Eight strictly correlated electrons in an exponential dot

In the continuous plane, eight electrons have a density ρ ∝ exp(−2r). Pairs at distance d repel with w = 1/d − 1/√(d² + 16). V is the least mean repulsion of any plan, a joint distribution of the 8 positions with density ρ.

Bounds on V are rounded outwards (lower ones down, upper ones up), and percentages come from the printed numbers unless stated otherwise.

A first bound uses only ∫r²ρ = 8·1.5 = 12. As Σ_{i<j} d² = 8Σ|r_i|² − |Σr_i|², the mean d² of the 28 pairs is at most (2/7)·12 ≈ 3.43, and since w is falling and convex in d², V is at least 28 times w at that d²: V ≥ 8.7.

Upper bounds. The mean number N(r) within r is 1, 2, … at r = 0.305, 0.481, 0.653, 0.839, 1.06, 1.35, 1.80. Cut ρ into 1600 thin annuli of equal weight, deal them into 200 equally likely configurations, optimize each one's angles and rotate it at random. Placing electrons at N(r) = t, 1 + t, 2 + t, … for 0 < t < 1 gives V ≤ 16.040, the zigzag t, 2 − t, 2 + t, 4 − t, 4 + t, … gives 15.883, and annealing the deal gives 15.855 (6 s).

Lower bounds. Suppose w ≥ g = u(r) + u(r′) + Σ_{l≤L} K_l(r, r′) cos lθ at all radii and mutual angles θ, where each kernel K_l is positive semidefinite. Summed over all pairs and self-pairs, its term is a sum of squared multipole moments, which average at least those of ρ (zero for l > 0). So V ≥ 7∫ρu + ½∬ρρK₀ − ½Σ∫ρK_l(r, r). A semidefinite program finds g in 18 radial splines, and interval arithmetic checks it everywhere, lowering it slightly where needed. Gaps to the best plan are relative to its repulsion:
L | unknowns | V ≥ | gap | time | g at r = r′ = 0.84
0 | 171 | 11.423 | 28% | 5 s | 0.365
1 | 342 | 14.865 | 6.2% | 7 s | 0.589 + 0.294 cos θ
2 | 513 | 15.664 | 1.2% | 9 s | 0.712 + 0.463 cos θ + 0.115 cos 2θ
3 | 684 | 15.812 | 0.27% | 11 s | 0.775 + 0.556 cos θ + 0.178 cos 2θ + 0.041 cos 3θ
4 | 855 | no gain | 0.27% | 12 s | 0.776 + 0.557 cos θ + 0.178 cos 2θ + 0.042 cos 3θ
Terms of g under 0.0005 in size are left out.

So 15.812 ≤ V ≤ 15.855. What follows is uncertified. In the best plan, multipole fluctuations account for 6% of the unrounded gap (l = 0), 18% (l = 1) and 7% (l = 2). The rest is any other l, w − g on the plan's pairs, and discretization.

The bound's derivative approximates the Kantorovich potential v = δV/δρ; a trap −v would balance the repulsion. The last three columns are averages over the best plan, for an electron at r and for the count within r:
r | N(r) | ρ | v − v(2.8) | outward force | distance to nearest neighbour | count's variance
0.12 | 0.20 | 4.0 | 6.82 | 2.1 | 0.57 | 0.16
0.22 | 0.58 | 3.3 | 6.54 | 3.4 | 0.56 | 0.24
0.37 | 1.36 | 2.4 | 5.92 | 4.6 | 0.59 | 0.23
0.5 | 2.11 | 1.9 | 5.30 | 4.9 | 0.60 | 0.42
0.63 | 2.87 | 1.4 | 4.67 | 4.8 | 0.66 | 0.11
0.77 | 3.64 | 1.1 | 4.03 | 4.4 | 0.72 | 0.37
0.92 | 4.39 | 0.81 | 3.41 | 3.9 | 0.80 | 0.40
1.1 | 5.16 | 0.56 | 2.76 | 3.3 | 0.91 | 0.35
1.3 | 5.86 | 0.38 | 2.16 | 2.7 | 1.0 | 0.31
1.6 | 6.63 | 0.21 | 1.46 | 2.0 | 1.3 | 0.32
2.1 | 7.38 | 0.076 | 0.658 | 1.3 | 1.7 | 0.23
2.8 | 7.80 | 0.019 | 0 | 0.69 | 2.2 | 0.16

How closely the rounded series for g follow w at r = r′ = 0.84:
θ | w | L = 1 | L = 2 | L = 4
15° | 4.311 | 0.873 | 1.259 | 1.498
30° | 2.051 | 0.844 | 1.170 | 1.347
45° | 1.309 | 0.797 | 1.039 | 1.140
60° | 0.946 | 0.736 | 0.886 | 0.924
75° | 0.736 | 0.665 | 0.732 | 0.736
90° | 0.602 | 0.589 | 0.597 | 0.598
105° | 0.513 | 0.513 | 0.493 | 0.507
120° | 0.452 | 0.442 | 0.423 | 0.451
150° | 0.385 | 0.334 | 0.369 | 0.383
180° | 0.365 | 0.295 | 0.364 | 0.355

Each program's dual is a relaxed pair distribution. In any plan 8 + 2⟨Σ_{i<j} cos lθ⟩ is a mean square, but these distributions need to keep it nonnegative only for l ≤ L:
l | L = 1 | L = 2 | L = 4 | plan
1 | 0.4 | 0.2 | 0.3 | 0.2
2 | −41 | 1.6 | 0.9 | 0.6
3 | 25 | −27 | 4 | 3
4 | 46 | 33 | 4 | 3
5 | −16 | 2.3 | 24 | 21
6 | −13 | 23 | 5 | 5

Some of the plan's configurations, as radii and angles from the outermost, with their repulsion before rounding:
2.2 at 0°, 1.7 at 177°, 1.3 at 267°, 0.80 at 49°, 0.71 at 126°, 0.58 at 323°, 0.50 at 217°, 0.085 at 65°: repulsion 15.7
2.2 at 0°, 1.8 at 95°, 1.0 at 256°, 0.97 at 188°, 0.66 at 323°, 0.54 at 40°, 0.52 at 123°, 0.15 at 238°: repulsion 16.0
2.9 at 0°, 1.4 at 90°, 1.1 at 233°, 0.88 at 304°, 0.79 at 167°, 0.62 at 15°, 0.37 at 96°, 0.20 at 254°: repulsion 15.8
2.4 at 0°, 1.5 at 146°, 1.1 at 292°, 1.0 at 71°, 0.86 at 211°, 0.51 at 8°, 0.34 at 126°, 0.25 at 266°: repulsion 15.9
1.7 at 0°, 1.4 at 114°, 1.4 at 281°, 1.2 at 187°, 0.68 at 54°, 0.45 at 241°, 0.39 at 336°, 0.29 at 134°: repulsion 16.2